Lower bounds from spin-reflection positivity for a C₁₀H₁₀ non-Kekulé diradical with one square in the Hubbard model

The molecule is C₁₀H₁₀, with the SMILES [CH2]C=C1C=CC1=CC([CH2])=C. Its 10 carbons, numbered in that order, have one π orbital each, and the 10 bonds are 1–2–…–9, 3–6 and 8–10. The Hamiltonian is H = −t Σ hᵢⱼ + U Σ nᵢ↑nᵢ↓, where hᵢⱼ = Σσ (c†ᵢσ cⱼσ + h.c.) hops along a bond. Here t = 1 and U = 1, so energies are in units of t.

E(M) is the lowest energy of this finite lattice model with 10 π electrons and Sᶻ = M, that is, with total spin at least M. We certify these energies and the spin gap.

Bounds are rounded outwards (lower ones down, upper ones up), unless marked ≈. Differences and percentages come from the printed numbers, and errors marked < are rounded up.

Atoms 1, 3, 5, 7, 9 and 10 form one sublattice, against four in the other, and we start from half the difference, M = 1. Exchange particles and holes for the down spins, with a sign on one sublattice. A state becomes a 210×210 matrix W, indexed by the occupations a of six up electrons and b of six down holes. H acts as L(W) = TW + WT + D∘W, where T is the spinless hopping, ∘ multiplies entries, and D(a, b) = 6 − a·b. The cross term is minus a Gram matrix.

Replacing a Hermitian W by |W| can't raise that term and changes no other, so some lowest state has W₀ ⪰ 0 (Lieb). If W ≻ 0 and L(W) ⪰ eW, then E(1) tr(W₀W) = tr(W₀L(W)) ≥ e tr(W₀W). This matrix form of Barta's bound needs only 210×210 factorizations for 44,100 amplitudes. The Hückel levels are ±2.324, ±1.732, ±1.147, ±0.530 and 0 (twice). W = 1 has L(W) = 2T, so the lowest six give e ≈ 2×(−5.733) = −11.466. The best determinant found gives −9.21177 and a converged Lanczos vector −9.37628. Errors below are measured from the latter, as shares of the correlation energy between the two, 0.16451.

The matrix exp(−βT) is a projected spin-density-wave state, and multiplying its entries by exp(−gD), a Gutzwiller factor, keeps it positive. With tr W² = 1 and δ = 10⁻⁷ added to the diagonal, the largest e and the Rayleigh quotient bracket E(1) (a dash is below −100):

β | g = 0 | g = 0.05 | g = 0.1 | g = 0.2 | g = 0.3
0.3 | [−10.32, −5.2] | [−10.36, −5.0] | [−10.4, −4.8] | [−10.5, −4.5] | [−10.6, −4.1]
0.5 | [−9.95, −7.1] | [−9.99, −6.9] | [−10.02, −6.7] | [−10.11, −6.4] | [−10.19, −6.0]
0.7 | [−9.80, −8.0] | [−9.77, −7.9] | [−9.80, −7.8] | [−9.88, −7.5] | [−9.96, −7.2]
1.5 | [–, −9.02] | [−31, −9.05] | [−13.6, −9.05] | [−9.54, −9.01] | [−9.61, −8.88]
3 | [–, −9.17] | [−49, −9.24] | [−24, −9.285] | [−17.0, −9.312] | [−15.2, −9.25]
10 | [–, −9.17] | [–, −9.24] | [−98, −9.298] | [−69, −9.340] | [−53, −9.302]

The best lower bound here, at β = 1.5 and g = 0.2, errs by 100%, and the best upper bound, at β = 10 and g = 0.2, by 22%. The latter state's own lower bound is worse than that of W = 1. Lanczos vectors grown from W = 1 needn't be positive, so δ is tuned for their lower bounds.

steps | least eigenvalue of W | δ | E(1) ≥ | error | E(1) ≤ | error
4 | −0.04 | 0.1 | −10.14 | 464% | −7.688 | >1000%
8 | −0.01 | 0.1 | −9.64 | 160% | −9.153 | 136%
12 | −0.03 | 0.3 | −10.06 | 416% | −9.357 | 12%
16 | −0.003 | 0.03 | −9.89 | 312% | −9.37575 | 0.32%
24 | −2×10⁻⁵ | 10⁻⁴ | −9.393 | 10% | −9.37628 | <0.007%

After 74 Lanczos steps, W's eigenvalues begin 0.975, 0.118, 0.108, 0.096 and 0.070, and three of the 210 are below 10⁻⁷. With δ = 10⁻⁷ it proves −9.37630 ≤ E(1) ≤ −9.37628, in 0.3 s. Other sectors go the same way.

M | size of W | free electrons | E(M) ≥ | E(M) ≤ | E(M) − E(M − 1)
0 | 252 | −11.466 | −9.3763 | −9.3762 | –
1 | 210 | −11.466 | −9.3763 | −9.3762 | [−0.0001, 0.0001]
2 | 120 | −10.406 | −8.5672 | −8.5671 | [0.8090, 0.8092]
3 | 45 | −8.112 | −6.7249 | −6.7248 | [1.8422, 1.8424]
4 | 10 | −4.648 | −3.8635 | −3.8634 | [2.8613, 2.8615]
5 | 1 | 0.000 | 0.0000 | 0.0000 | [3.8634, 3.8635]

So E(1) belongs to a triplet, no state lies more than 0.0001 below it, and the lowest state of higher spin is 0.8090 to 0.8092 above it, against 1.060 for free electrons.